A ring of 18 squares around 1/10 of a flux quantum

A B C D E ·
F ○ ○ ○ G ·
H I ○ J K L
M N O P Q R

A flux f = 1/10 threads the hole ○, and the lettered unit squares are field-free, with Neumann walls. Bound the lowest eigenvalue λ₁ of the continuum magnetic Laplacian.

Bounds, including those on the difference between two levels, are rounded outwards (lower ones down, upper ones up). Gaps and that difference come from the printed bounds.

For an upper bound, let ψ have constant modulus, and let its phase change only across the strips from the hole to the outside: B, C, D, F, G and O of length 1; HI, IN and JP of length 2; JKL of length 3. They cross at right angles in I and J, and add like resistors, to Σ1/length = 47/6, so λ₁ ≤ (π/5)²/(18×47/6) ≤ 0.00280.

From below, split ψ into its means on the squares and a remainder, which costs at least π². That gives 1/λ₁ ≤ 1/a + 1/π², where a is the lowest level of the squares' graph Laplacian, with the phase π/5 on NO. Less 0.00183, that matrix has these Gaussian pivots:

square | neighbours | diagonal | pivot
A | B F | 1.99817 | 1.998
B | A C | 1.99817 | 1.498
C | B D | 1.99817 | 1.330
D | C E | 1.99817 | 1.247
E | D G | 1.99817 | 1.196
F | A H | 1.99817 | 1.162
G | E K | 1.99817 | 1.138
H | F I M | 2.99817 | 2.119
I | H N | 1.99817 | 1.526
J | K P | 1.99817 | 1.998
K | G J L Q | 3.99817 | 2.609
L | K R | 1.99817 | 1.615
M | H N | 1.99817 | 1.377
N | I M O | 2.99817 | 1.095
O | N P | 1.99817 | 1.085
P | J O Q | 2.99817 | 1.419
Q | K P R | 2.99817 | 1.368
R | L Q | 1.99817 | 7.4×10⁻⁵

All 18 are positive, so a > 0.00183 and λ₁ ≥ 0.00182. On Crouzeix–Raviart triangles of diameter h:

h | edges | Liu's bound | linear Ritz | gap/Ritz | time
1 | 123 | 0.00201 | 0.00245 | 18% | 20 ms
1/2 | 462 | 0.00210 | 0.00229 | 8.3% | 30 ms
1/4 | 1788 | 0.002155 | 0.002224 | 3.1% | 50 ms
1/8 | 7032 | 0.002174 | 0.002202 | 1.3% | 0.3 s

Given Liu's bound on a higher level, Lehmann–Goerisch with quartic elements encloses two.

f | graph bound | given | λ₁ | λ₂ | strips' bound
1/10 | 0.00182 | λ₃ ≥ 0.275 | 0.002187 to 0.002188 | 0.1652 to 0.1653 | π²/3525 ≤ 0.00280
1/5 | 0.00727 | λ₃ ≥ 0.305 | 0.008685 to 0.008686 | 0.1381 to 0.1382 | 4π²/3525 ≤ 0.0112
3/10 | 0.0160 | λ₃ ≥ 0.336 | 0.01922 to 0.01923 | 0.1100 to 0.1101 | 3π²/1175 ≤ 0.0252
2/5 | 0.0275 | λ₃ ≥ 0.361 | 0.03274 to 0.03275 | 0.08534 to 0.08535 | 16π²/3525 ≤ 0.0448
9/20 | 0.0329 | λ₃ ≥ 0.367 | 0.03918 to 0.03919 | 0.07604 to 0.07605 | 27π²/4700 ≤ 0.0567
1/2 | 0.0356 | λ₃ ≥ 0.37 | 0.04224 to 0.04225 | 0.07201 to 0.07203 | π²/141 ≤ 0.0700

At f = 1/2 they avoid crossing by 0.0297 to 0.0298, and the lower quartic state has these probabilities, in percent and uncertified:

0.8 0.1 0.4 2.0 3.9   ·
2.3   ○   ○   ○ 6.2   ·
4.4 5.4   ○ 8.8 8.6 9.3
5.6 6.4 7.8 8.9 9.4 9.7